Raising a lower bound with batches of operators: 6 electrons in 6 orbitals of the molecule CCC=BN with its C2–C3 bond stretched to 2.05 Å

The molecule C₃H₈BN (SMILES CCC=BN, with its heavy atoms numbered from the left), with its C2–C3 bond stretched from 1.51 to 2.05 Å. Bond lengths in Å: C3–B 1.39; N–H12 1.01. We keep 6 electrons in 6 localized RHF/6-31G orbitals, and freeze the other 32. Filled in the mean field: 1 = σ(N–H12), 2 = σ(C2–C3), 3 = π(C3–B). Empty: 4 = π*(C3–B), 5 = σ*(N–H12), 6 = σ*(C2–C3).

Let a_p and b_p remove an up and a down electron from orbital p, and E_pq = a_p†a_q + b_p†b_q. Then H = Σ h_pq E_pq + ½ Σ (pq|rs) (E_pq E_rs − δ_qr E_ps) is defined by these rounded integrals, with h_pq = h_qp and (pq|rs) = (qp|rs) = (rs|pq). Any others are set to zero. That can drop small repulsion integrals, apart from their mean field, which we add to h. With that and the rounding, this H is only a model of the active space. Energies are in millihartree.
h11 = −2282, h22 = −1900, h33 = −1796, h44 = −1508, h55 = −1261, h66 = −1490, h12 = 1, h13 = −18, h14 = −19, h15 = −116, h23 = 2, h25 = −3, h26 = 228, h34 = −108, h35 = 7, h45 = 61, h56 = 3
(11|11) = 755, (11|22) = 144, (11|33) = 204, (11|44) = 252, (11|55) = 678, (11|66) = 139, (22|22) = 509, (22|33) = 341, (22|44) = 320, (22|55) = 140, (22|66) = 509, (33|33) = 431, (33|44) = 420, (33|55) = 195, (33|66) = 341, (44|44) = 448, (44|55) = 238, (44|66) = 321, (55|55) = 671, (55|66) = 135, (66|66) = 551
(13|13) = 2, (14|14) = 10, (15|15) = 170, (23|23) = 17, (24|24) = 14, (26|26) = 154, (34|34) = 116, (35|35) = 3, (36|36) = 13, (45|45) = 6, (46|46) = 13
(11|13) = −14, (11|14) = 58, (11|15) = 50, (11|25) = 2, (11|26) = −19, (11|34) = −52, (11|35) = 22, (11|45) = 30, (22|14) = −9, (22|15) = 12, (22|26) = −13, (22|34) = 87, (22|35) = −14, (22|45) = −10, (33|13) = 4, (33|14) = −14, (33|15) = 21, (33|26) = −96, (33|34) = 47, (33|35) = −14, (33|45) = −10, (44|13) = 8, (44|14) = −14, (44|15) = 36, (44|26) = −92, (44|34) = 7, (44|35) = −10, (44|45) = −6, (55|13) = −14, (55|14) = 49, (55|15) = 3, (55|25) = 2, (55|26) = −18, (55|34) = −46, (55|35) = 24, (55|45) = 25, (66|14) = −9, (66|15) = 11, (66|26) = 6, (66|34) = 96, (66|35) = −15, (66|45) = −11
(13|14) = −3, (13|15) = 8, (13|34) = −7, (14|15) = 10, (14|26) = 3, (14|35) = 2, (14|45) = 5, (15|26) = −3, (15|34) = −10, (15|35) = −7, (15|45) = 20, (23|24) = 13, (23|36) = −14, (23|46) = −13, (24|36) = −12, (24|46) = −13, (26|34) = −42, (26|35) = 6, (26|45) = 5, (34|35) = −10, (34|45) = −8, (36|46) = 12

E₀ is the lowest energy of this finite-basis H for 6 electrons with total spin 0. ⟨H⟩ is linear in the moments γ_pq = ⟨E_pq⟩ and Γ(pq|rs) = ⟨E_pq E_rs⟩ − δ_qr γ_ps, the spin-free one- and two-electron reduced density matrices (RDMs). As H is real, we can take the state to be real, with γ_pq = γ_qp and Γ(pq|rs) = Γ(rs|pq) = Γ(qp|sr). Minimizing ⟨H⟩ over all values of the moments that meet a chosen set of necessary conditions is a semidefinite program, and gives a lower bound (the variational 2-RDM method, or bootstrap).

Our operators are the excitations E_pq, the triplet excitations M_pq = √6 b_p†a_q, the singlet pairs S_pq = b_q a_p + b_p a_q, the triplet pairs T_pq = √6 a_q a_p, the hole pairs S† and T†, and c_p = √2 a_p and c†. The square roots only clear fractions. Averaging a state over all directions of its spin leaves γ and Γ unchanged, so we always do so, for trial states too. Then γ and Γ determine the averages of our operators' products.

The N-representability conditions that we impose are:
- Sum rules, two for the number of electrons and one for the total spin: Σ γ_pp = 6, Σ_r Γ(pq|rr) = 5γ_pq and Σ_r Γ(pr|rq) = −γ_pq.
- Box bounds: 0 ≤ γ_pp ≤ 2, 0 ≤ Γ(pp|qq) ≤ 4, and any other γ is within ±1 and Γ within ±2.
- ⟨A†A⟩ ≥ 0 for each single operator A above.
- The square O†O has ⟨O†O⟩ ≥ 0 for every real combination O of the operators in a chosen basis, so that their moment matrix ⟨A†B⟩ is positive semidefinite. It has a block for each type of operator, and the constant 1 counts as type E. Complete blocks give the P (S, T), Q (S†, T†) and G (E, M) conditions.

This H is small enough to diagonalize, so we do that first. To make a trial state, we take the main kets of the exact lowest state, and optimize and round their amplitudes. This trial state, which we don't normalize, gives an upper bound. In its kets, pq creates the singlet pair a_p†b_q† + a_q†b_p†, and pp creates a_p†b_p†.
ψ = 100|11 22 33⟩ − 17|11 22 44⟩ − 17|11 33 66⟩ − 9|22 33 55⟩ − 3|11 23 46⟩ + 3|11 44 66⟩ + 2|11 22 45⟩ + 2|33 55 66⟩ − |11 22 34⟩ + |11 26 34⟩ + |15 22 34⟩ + |22 44 55⟩
Its energy is U ≈ −7608.526, and its correlation energy, counted from its first ket, is 66. The orbitals hold 1.98, 1.94, 1.94, 0.06, 0.02 and 0.06 electrons. By the gap we mean U minus the lower bound, and by a gain or loss a rise or fall of the lower bound. We also solve with complete blocks beforehand, and use that bound and E₀ to judge our progress and decide when to stop.

We start from 61 operators, and add 9 by a quick search that, after each solve, takes the candidate with the highest estimated gain per operator. That gives this basis:
Complete blocks: c, c†
Block E: 1, E11, E14, E15, E22, E25, E26, E33, E34, E35, E43, E44, E45, E51, E55, E62, E66
Block M: M11, M13, M14, M15, M22, M26, M33, M34, M35, M43, M44, M51, M54, M55, M62, M66
Block S: S11, S15, S22, S26, S33, S34, S44, S55, S66
Block S†: S11†, S15†, S22†, S26†, S33†, S34†, S44†, S55†, S66†
Block T: T15, T26, T34, T45
Block T†: T15†, T26†, T34†
The bound is then −7627.39.

For a large molecule, one solve for each operator is too slow, so here we add batches of up to 6. A candidate is an operator or small group that would give its block a negative eigenvalue at the minimizer, and its square is that of the lowest eigenvector. In each round we shortlist up to 80 candidates, by cheap estimates that use ψ. Choices are made before rounding, and ties or very near ties are broken arbitrarily. Gains, losses and computed bounds follow from the rounded gaps, so a very small gain or loss shows as zero. Moments, matrix entries, weights and other diagnostics are each rounded from unrounded values, so they can disagree in the last digits, or show as zero when small. Numbers are computed in floating point unless they are called proved. Proved bounds are rounded outwards, and the windows between them come from the printed numbers, as do percentages. By the minimizer we mean the optimal moments, taken near their analytic centre if they aren't unique.

If a square averages to −v at the minimizer, forcing it up to zero should raise the bound by about kv²/2, where k is its stiffness. A new operator often gains more than that, since it allows other squares too. One extra solve gives the stiffness of every square: 1/k = gᵀ(∇²Φ)⁻¹g, where g is the gradient of that average with respect to the independent moments, and Φ = −μ Σ log det is the interior-point solver's barrier, summed over the blocks and scalar inequalities, at the central path's point with μ = gap/200.

Candidates can overlap, if they push the minimizer the same way. With C_ij = g_iᵀ(∇²Φ)⁻¹g_j, the overlap of two is C_ij/√(C_ii C_jj), and a batch's joint estimate is the maximum of w·v − wᵀCw/2 over weights w ≥ 0. We fill batches in several ways: by violation per operator, by estimate per operator, by whatever adds most to the joint estimate per operator, and by estimate within each of the two most promising blocks, if that gives a full batch that is new. To offset the factors √6, we divide the violations in blocks M, T and T† by 3 before comparing them. We then solve again for each batch and keep the best. The gains of single candidates and pairs are shown only for comparison, and the pairs are mostly those with the lowest and highest overlaps.

The dual solution is a certificate: it writes ⟨H⟩ as the bound plus nonnegative terms, such as weighted squares. A term's slack is its value in ψ, so the slacks add up to the gap and show where the bound, or ψ, falls short. In a tight certificate, an operator's square can therefore have a large weight only if the operator nearly annihilates ψ. A certificate's split into squares isn't unique, so squares that we quote in different places can come from different splits.

Round 1. The gap is 18.86.
Slack in each block or other part of the certificate, leaving out any that rounds to zero: E 7.3, M 5.5, S 2.1, S† 1.0, T 0.4, c 0.3, c† 2.3.
Terms with most slack, taking at most one from each block: the square of E66 + 0.97 E22 + 0.95 E33 − 3.84 + … with weight 180 has 3.1; the square of M26 + 0.27 M66 + 0.25 M35 + 0.2 M33 + … with weight 51 has 2.3.
The off-diagonal moments that lower the minimizer's energy most, relative to ψ, are Γ(15|15) = −0.24 (−0.18 in ψ; coefficient 170 in ⟨H⟩, counting every term with this moment), Γ(26|34) = 0.16 (0.10 in ψ; coefficient −84 in ⟨H⟩), γ45 = −0.040 (−0.006 in ψ; coefficient 122 in ⟨H⟩) and Γ(26|33) = 0.020 (−0.001 in ψ; coefficient −192 in ⟨H⟩).
The candidates in any of the batches:
add | lowest eigenvector of the enlarged matrix | eigenvalue −v | eigenvector's square in ψ | k | kv²/2 | gain
E13 | 0.7 E13 − 0.4 E66 + 0.4 E33 + 0.3 E44 + … | −0.14 | 0.013 | 2.4 | 0.02 | 5.03
E31 | 0.6 E31 − 0.5 E66 − 0.4 E22 + 0.3 E44 + … | −0.10 | 0.030 | 1.3 | 0.01 | 2.38
E53 | 0.6 E15 + 0.5 E34 − 0.5 E26 − 0.1 E53 + … | −0.028 | 0.027 | 4100 | 1.6 | 3.58
M25 | 0.7 M25 − 0.3 M11 − 0.3 M33 − 0.3 M35 + … | −0.31 | 0.009 | 0.013 | <0.01 | 0.00
M31 | 0.6 M31 + 0.5 M11 − 0.5 M33 − 0.3 M26 + … | −0.17 | 0.068 | 45 | 0.65 | 2.91
M41 | 0.8 M34 − 0.3 M15 − 0.3 M11 − 0.07 M41 + … | −0.028 | 0.052 | 830 | 0.33 | 0.57
M45 | 0.7 M45 + 0.5 M44 − 0.5 M26 − 0.3 M55 + … | −0.13 | 0.029 | 13 | 0.11 | 1.92
M52 | 0.6 M55 − 0.6 M22 − 0.2 M11 + 0.1 M52 + … | −0.073 | 0.082 | 1.1 | <0.01 | 0.04
M53 | 0.7 M15 + 0.6 M34 + 0.2 M26 + 0.1 M53 + … | −0.068 | 0.064 | 700 | 1.6 | 2.53
S46 | 0.7 S46 − 0.5 S66 − 0.5 S44 − 0.1 S33 + … | −0.10 | 0.018 | 0.022 | <0.01 | 0.00
S13† | 0.7 S13† + 0.6 S33† + 0.2 S44† − 0.2 S11† + … | −0.15 | 0.036 | 0.67 | 0.01 | 4.14
S23† | 0.7 S23† − 0.5 S33† − 0.5 S22† − 0.1 S66† + … | −0.11 | 0.017 | 0.024 | <0.01 | 0.00
T14 | 0.6 T34 + 0.6 T15 + 0.4 T14 − 0.03 T45 + … | −0.050 | 0.029 | 460 | 0.58 | 2.14
T12† | 0.8 T15† − 0.6 T12† − 0.2 T26† | −0.066 | 0.0010 | 0.065 | <0.01 | 0.00
T14† | 0.7 T34† + 0.7 T14† − 0.1 T15† + … | −0.21 | 0.028 | 120 | 2.6 | 3.64
T24† | 0.7 T26† − 0.6 T34† + 0.5 T24† − 0.03 T15† | −0.069 | 0.040 | 0.049 | <0.01 | 0.00
T35† | 0.7 T15† − 0.5 T34† + 0.5 T35† + … | −0.063 | 0.033 | 300 | 0.60 | 2.16
T45† | T15† − 0.06 T26† + 0.05 T34† + 0.023 T45† | −0.0029 | 0.0030 | 7200 | 0.03 | 0.09
T56† | T26† − 0.06 T56† − 0.06 T15† − 0.03 T34† | −0.022 | 0.029 | 3.7 | <0.01 | 0.00
Some pairs of them:
one | other | overlap | gain from both
M25 | M52 | 0.76 | 0.12
M52 | S13† | 0.00 | 4.20
M52 | T56† | −0.52 | 0.08
T14 | T14† | 0.77 | 4.57
The batches:
filled by | candidates | sum of estimates | joint estimate | gain
most violated | S13†; E13; S23†; M25; S46; E31 | 0.04 | 0.03 | 5.34
highest estimates | T14†; E53; M53; M31; T35†; T14 | 7.63 | 4.8 | 8.49
best joint estimate | T14†; M53; M31; T45†; T35†; E53 | 7.08 | 5.4 | 8.37
block T† only | T14†; T35†; T45†; T56†; T12†; T24† | 3.23 | 3.5 | 4.52
block M only | M53; M31; M41; M45; M52; M25 | 2.69 | 3.0 | 7.48
We keep E53, M31, M53, T14, T14† and T35†.

Round 2. The gap is 10.37.
Terms with most slack: the square of E66 + 0.97 E22 + 0.89 E33 − 3.7 + … with weight 232 has 2.1; the square of M26 + 0.58 M34 − 0.31 M15 − 0.29 M22 + … with weight 43 has 1.1.
Off the diagonal, the energy is lowered most by Γ(26|34) = 0.16 (0.10 in ψ; coefficient −84 in ⟨H⟩), Γ(14|33) = 0.14 (0.00 in ψ; coefficient −28 in ⟨H⟩) and Γ(26|33) = 0.017 (−0.001 in ψ; coefficient −192 in ⟨H⟩).
The candidates in any of the batches:
add | eigenvector | −v | in ψ | k | kv²/2 | gain
E12 | 0.7 E12 + 0.7 E15 + 0.06 E51 − 0.04 E14 + … | −0.070 | 0.0087 | 0.034 | <0.01 | 0.00
E32 | 0.6 E32 + 0.6 E35 + 0.3 E55 + 0.3 E44 + … | −0.071 | 0.038 | 0.036 | <0.01 | 0.00
E32, E46 | 0.7 E32 − 0.5 E46 + 0.3 E35 + 0.3 E55 + … | −0.13 | 0.027 | 0.041 | <0.01 | 1.55
E41 | 0.4 E33 − 0.4 E14 + 0.4 E44 − 0.05 E41 + … | −0.0051 | 0.0087 | 180 | <0.01 | 0.38
E52 | 0.6 E55 − 0.5 E22 − 0.5 E66 + 0.08 E52 + … | −0.011 | 0.013 | 270 | 0.02 | 0.18
E54 | 0.8 E26 + 0.6 E54 + 0.1 E62 + 0.05 E55 + … | −0.14 | 0.028 | 100 | 1.0 | 1.28
E64 | 0.8 E25 − 0.6 E64 − 0.2 E14 + 0.1 E66 + … | −0.062 | 0.041 | 0.34 | <0.01 | 0.27
M12 | 0.7 M12 + 0.5 M13 − 0.4 M15 − 0.1 M14 + … | −0.12 | 0.043 | 0.0080 | <0.01 | 0.00
M24 | 0.7 M24 − 0.6 M34 − 0.3 M26 + 0.2 M54 + … | −0.12 | 0.021 | 0.0061 | <0.01 | 0.00
M25 | 0.7 M25 − 0.3 M11 − 0.3 M33 − 0.3 M35 + … | −0.28 | 0.005 | 0.0069 | <0.01 | 0.00
M41 | 0.7 M11 − 0.6 M44 − 0.2 M15 + 0.06 M41 + … | −0.016 | 0.027 | 630 | 0.08 | 0.22
M45 | 0.7 M26 − 0.7 M45 + 0.2 M34 − 0.1 M62 + … | −0.15 | 0.030 | 3.1 | 0.03 | 0.62
M52 | 0.6 M22 − 0.6 M55 − 0.2 M44 − 0.1 M52 + … | −0.063 | 0.069 | 0.73 | <0.01 | 0.06
S13 | 0.7 S34 + 0.7 S55 − 0.2 S44 − 0.05 S13 + … | −0.0055 | 0.0093 | 2600 | 0.04 | 0.29
S56 | 0.7 S56 − 0.6 S26 + 0.3 S55 + 0.3 S66 + … | −0.068 | 0.0050 | 0.022 | <0.01 | 0.00
S23† | 0.7 S23† − 0.5 S22† − 0.5 S33† − 0.1 S66† + … | −0.10 | 0.016 | 0.013 | <0.01 | 0.00
T45† | T15† + 0.1 T34† + 0.04 T14† + 0.04 T45† + … | −0.0080 | 0.0081 | 2900 | 0.09 | 0.20
Some pairs of them:
one | other | overlap | gain from both
E52 | E54 | −0.36 | 1.44
M25 | M52 | 0.86 | 0.12
M41 | T45† | 0.80 | 0.27
S56 | T45† | 0.00 | 0.20
The batches:
filled by | candidates | sum of estimates | joint estimate | gain
most violated | E54; S23†; M25; E32; E12; S56 | 1.0 | 1.0 | 1.28
highest estimates | E54; T45†; M41; S13; M45; E52 | 1.26 | 1.3 | 2.05
best joint estimate | E54; E52; T45†; M45; S13; M41 | 1.26 | 1.3 | 2.05
block E only | E54; E52; E41; E64; E32, E46 | 1.02 | 1.3 | 4.55
block M only | M41; M45; M52; M25; M12; M24 | 0.11 | 0.12 | 1.04
We keep E32, E41, E46, E52, E54 and E64.

Round 3. The gap is 5.82.
Slack by part: single operators 0.2, E 3.3, M 0.7, S 0.5, S† 0.3, T 0.1, T† 0.4, c 0.2, c† 0.1.
The candidates in any of the batches:
add | eigenvector | −v | in ψ | k | kv²/2 | gain
E12 | 0.7 E12 − 0.5 E14 + 0.3 E15 + 0.2 E55 + … | −0.034 | 0.014 | 0.025 | <0.01 | 0.00
E23 | 0.6 E23 + 0.5 E26 − 0.3 E64 + 0.3 E22 + … | −0.078 | 0.020 | 4.1 | 0.01 | 1.03
E24 | 0.8 E24 − 0.4 E55 − 0.4 E34 − 0.3 E66 + … | −0.13 | 0.016 | 0.021 | <0.01 | 0.02
E36 | 0.7 E36 − 0.6 E26 + 0.2 E35 + 0.1 E55 + … | −0.068 | 0.0031 | 0.021 | <0.01 | 0.00
E63 | 0.9 E25 − 0.4 E54 − 0.2 E11 − 0.018 E63 + … | −0.00061 | 0.015 | 42 | <0.01 | 0.00
E65 | 0.8 E65 − 0.4 E35 + 0.3 E66 + 0.2 E15 + … | −0.047 | 0.020 | 0.022 | <0.01 | 0.00
M23 | 0.6 M23 − 0.4 M33 − 0.4 M22 + 0.4 M44 + … | −0.19 | 0.057 | 0.027 | <0.01 | 0.01
M24 | 0.7 M24 − 0.4 M22 + 0.3 M66 + 0.3 M55 + … | −0.27 | 0.013 | 0.0029 | <0.01 | 0.00
M32 | 0.6 M32 − 0.6 M22 − 0.4 M34 + 0.3 M44 + … | −0.29 | 0.072 | 0.019 | <0.01 | 0.02
M36 | 0.7 M36 − 0.6 M22 + 0.2 M26 + 0.2 M35 + … | −0.16 | 0.017 | 0.011 | <0.01 | 0.00
M41 | 0.8 M26 − 0.3 M15 − 0.3 M14 + 0.023 M41 + … | −0.0028 | 0.0089 | 1200 | <0.01 | 0.04
M45 | 0.8 M26 + 0.6 M45 − 0.1 M22 − 0.1 M62 + … | −0.032 | 0.020 | 2.6 | <0.01 | 0.02
S46 | 0.7 S26 − 0.7 S46 − 0.08 S34 − 0.05 S66 + … | −0.10 | 0.008 | 0.019 | <0.01 | 0.00
S23† | 0.7 S23† + 0.4 S22† + 0.4 S34† + 0.3 S26† + … | −0.14 | 0.009 | 0.027 | <0.01 | 0.00
S24† | 0.6 S24† + 0.6 S22† − 0.5 S34† + 0.1 S66† + … | −0.14 | 0.031 | 0.010 | <0.01 | 0.00
T23 | T34 − 0.2 T26 + 0.03 T23 + … | −0.0067 | 0.012 | 3.8 | <0.01 | 0.00
T35 | 0.8 T15 + 0.4 T26 + 0.3 T34 − 0.3 T35 + … | −0.0018 | 0.0043 | 2500 | <0.01 | 0.05
Some pairs of them:
one | other | overlap | gain from both
E12 | T23 | 0.16 | 0.00
M24 | S24† | 0.78 | 0.00
M32 | S23† | 0.71 | 0.04
M32 | T23 | −0.86 | 0.03
The batches:
filled by | candidates | sum of estimates | joint estimate | gain
most violated | S23†; S24†; E24; M32; S46; M24 | 0.00 | <0.01 | 0.12
highest estimates | E23; M41; T35; M45; M32; M23 | 0.01 | 0.02 | 1.14
best joint estimate | E23; M41; T35; M45; M32; T23 | 0.01 | 0.03 | 1.14
block E only | E23; E24; E36; E65; E12; E63 | 0.01 | 0.01 | 1.29
block M only | M41; M45; M32; M23; M36; M24 | 0.00 | 0.01 | 0.13
We keep E12, E23, E24, E36, E63 and E65. To see why E24 and E63 go together, note that E24|11 23 46⟩ = −E63|11 22 33⟩ and E24|11 26 34⟩ = −E63|11 22 33⟩. In ψ, |11 23 46⟩, |11 26 34⟩ and |11 22 33⟩ have amplitudes −3, 1 and 100, so they cancel in E24 − 0.02 E63. Its square averages to 0.0016 in ψ, against 0.0024 for E24 alone.

With 18 operators added, the bound is −7613.06 and the gap is 4.53. We stop here, because little is left to gain in this way.

To judge what completing one block would gain, we can add up kv²/2 over the negative eigenvectors that it would have at the last minimizer:
block | lowest eigenvalue | Σ kv²/2 | gain
E | −0.089 | <0.01 | 0.39
M | −0.33 | 0.01 | 0.18
S | −0.13 | 0.01 | 0.23
S† | −0.14 | <0.01 | 0.46
T | −0.060 | <0.01 | 0.03
T† | −0.077 | <0.01 | 0.08
Completing every block, which gives all of P, Q and G, would leave a gap of 3.71. Adding the T1 and T2 conditions as well, ⟨O†O + OO†⟩ ≥ 0 for every cubic O, would leave 1.334.

Call an orbital full if it holds over 1.5 electrons in ψ, empty if under 0.5, and otherwise half-full. This is what the bound loses when a whole class of operators is taken out of the basis, leaving aside the constant and any linear operators:
block | takes electrons from | puts them into | operators | loss
E | full | full | 6 | 451
E | empty | full | 8 | 309
E | full | empty | 7 | 204.9
E | empty | empty | 8 | 837
M | full | full | 5 | 161.0
M | empty | full | 5 | 20.26
M | full | empty | 4 | 7.43
M | empty | empty | 4 | 0.80
S | full, full | – | 3 | 1.50
S | empty, full | – | 3 | 0.30
S | empty, empty | – | 3 | 1.61
S† | – | full, full | 3 | 2.01
S† | – | empty, full | 3 | 0.26
S† | – | empty, empty | 3 | 1.54
T | empty, full | – | 4 | 0.03
T | empty, empty | – | 1 | 0.00
T† | – | empty, full | 5 | 0.25

The sum-of-squares certificate for the conditions that we chose, rounded to rational numbers and verified in exact arithmetic, proves E₀ ≥ −7613.06. These are some of its main squares:
weight | operator | slack
640 | E22 + E66 + 0.76 E33 − 3.51 + … | 0.28
500 | E15 + 0.09 E51 + 0.09 E14 + 0.04 E45 + … | 0.47
245 | E26 − 0.37 E33 − 0.37 E44 + 0.73 + … | 0.48
143 | E34 − 0.45 E44 − 0.4 E33 + 0.83 + … | 0.21
53 | E33 + E44 − 0.14 E54 − 2 + … | 0.04
42 | M26 − 0.18 M62 − 0.16 M44 − 0.13 M66 + … | 0.12
The sum E22 + E66 counts the electrons in σ(C2–C3) and σ*(C2–C3) together, and that number fluctuates much less than its parts: its variance is 0 in ψ, against 0.11 for E22 alone.
Note that E15|22 33 55⟩ = E51|11 22 33⟩. These kets have amplitudes −9 and 100 in ψ, so they cancel in E15 + 0.09 E51. Its square averages to 0.00095 in ψ, against 0.017 for E15 alone.
The sum E33 + E44 counts the electrons in π(C3–B) and π*(C3–B) together, and that number fluctuates much less than its parts: its variance is 0.0007 in ψ, against 0.12 for E33 alone.

With the trial state, we have proved −7613.06 ≤ E₀ ≤ −7608.52, a window of 4.54, or 6.9% of ψ's correlation energy. Our earlier diagonalization gave E₀ ≈ −7609.79, so the lower bound is off by 3.27 and the upper by 1.27.